Quantum free energy of scalar vibrations on the dual martini lattice at T = 1/4

The infinite dual martini lattice has sites A and B in each cell (r₁,r₂). The bonds are A–A(1,0), A–A(0,1), A–A(1,−1), A–B, A–B(−1,0), A–B(0,−1) and their translates, where a bare letter means cell 0. Each site has one displacement u, with mass 1 on A and 2 on B and a pinning energy (1/2)u². Bonds have energy ½κ(u − u′)², with κ = 1 on every bond. With ħ and Boltzmann's constant 1, bound W, the excess of the quantum over the classical free energy per mode.

Bounds are rounded outwards (lower ones down, upper ones up), and the gaps between them come from the printed numbers.

W is the mean of g = T ln(sinh y/y), y = 2√x, over the eigenvalues x = ω² of D, the matrix of force constants with each row divided by the mass of its site. As a sum of T ln(1 + x/ν²) over Matsubara frequencies ν, g(x) has derivatives of alternating sign. The absolute entries of D map the site weights (6, 1) to (99, 11), at most 33/2 times as much, so x ≤ 33/2, and pinning gives x ≥ 1/2.

Site A has three springs to mass 2 and six springs to mass 1, so Dᵢᵢ = 10 and (D²)ᵢᵢ = 10² + 3×1/2 + 6×1 = 215/2.
Site B has three springs to mass 1, so Dᵢᵢ = 2 and (D²)ᵢᵢ = 2² + 3×1/2 = 11/2.

For k = 0, 1, …, the moments mₖ = ⟨xᵏ⟩ begin 1, 6, 113/2, 1221/2, 27547/4, 79311, 7407317/8, 43679835/4. The means of (33/2 − x)xᵏ begin 21/2, 85/2, 1287/4, 6373/2, 274563/8, 3061735/8. Those of (x − 1/2)xᵏ begin 11/2, 107/2, 2329/4, 13163/2, 606941/8, 7090073/8, and with both factors 149/4, 601/2, 24205/8, 261817/8.

A Gauss, Radau or Lobatto rule replaces the spectrum by a few weighted nodes with the same moments up to order K, fixing none, one or both ends of x's range as nodes. The others are the roots of a polynomial that is orthogonal under the weight which vanishes at those ends. The rule integrates a Hermite interpolant of g, whose remainder has one sign, so rules with a node at 1/2 give lower bounds and the others upper bounds.
K = 1: Lobatto gives (21/32) g(1/2) + (11/32) g(33/2) ≈ 0.051 + 0.459, so W ≥ 0.510.
   Gauss gives g(6), so W ≤ 0.655.
K = 2: Radau gives (82/203) g(1/2) + (121/203) g(107/11) ≈ 0.032 + 0.553, so W ≥ 0.585.
   Radau gives (441/523) g(85/21) + (82/523) g(33/2) ≈ 0.409 + 0.209, so W ≤ 0.618.
K = 3: Lobatto gives 0.3486 g(1/2) + 0.5837 g(1202/149) + 0.06767 g(33/2) ≈ 0.0273 + 0.4743 + 0.0903, so W ≥ 0.5919.
   Gauss, from the roots of 82x² − 1086x + 1883, gives 0.568044 g(2.05174) + 0.4319560 g(11.19216) ≈ 0.158468 + 0.442435, so W ≤ 0.6010.
K = 4: Radau, from the roots of 1814x² − 26922x + 69841, gives 0.19003 g(1/2) + 0.41795 g(3.351) + 0.39202 g(11.49) ≈ 0.0149 + 0.1744 + 0.4089, so W ≥ 0.5982.
   Radau, from the roots of 25154x² − 316542x + 510451, gives 0.54329 g(1.8992) + 0.44154 g(10.685) + 0.01517 g(33/2) ≈ 0.1420 + 0.4379 + 0.0202, so W ≤ 0.6001.
K = 5: Lobatto, from the roots of 477958x² − 6610882x + 14508681, gives 0.13889 g(1/2) + 0.438515 g(2.73579) + 0.4148493 g(11.09572) + 0.0077465 g(33/2) ≈ 0.010888 + 0.155366 + 0.422366 + 0.010334, so W ≥ 0.59895.
   Gauss, from the roots of 5400x³ − 116042x² + 687666x − 866323, gives 0.501120 g(1.71809) + 0.199729 g(7.80042) + 0.2991510 g(11.97075) ≈ 0.12018 + 0.15841 + 0.32101, so W ≤ 0.59960.

Gaps are relative to the last row's midpoint, W ≈ 0.600, and K = 9 is skipped.
K | W ≥ | W ≤ | gap/W
6 | 0.59946 | 0.59957 | 0.018%
7 | 0.599494 | 0.599533 | 0.0065%
8 | 0.599514 | 0.599527 | 0.0022%
10 | 0.5995174 | 0.5995189 | 0.00025%
11 | 0.59951776 | 0.59951833 | 9.5×10⁻⁵%
These rules and 20 exact moments took 0.07 s. The Wigner–Kirkwood series begins 1 − 113/90 + 3256/945 − 55094/4725 ≈ −8.470, with growing terms. At K = 8, knowing only x ≤ 33 gives W ≤ 0.599530, and having no ceiling W ≤ 0.599533, which multiply the gap by 1.2 and 1.5. A floor of 0 in place of 1/2 gives W ≥ 0.599510, which multiplies it by 1.3.

Doubling the mass of every B changes the moments to 1, 11/2, 217/4, 4757/8, 107599/16, …, and K = 11 then gives 0.53965580 ≤ W′ ≤ 0.53965636. The reduced isotopic partition-function ratio r per B has ln r = 2(W − W′)/T, so 0.4788912 ≤ ln r ≤ 0.4789003, where Bigeleisen and Mayer's first-order formula gives 0.667.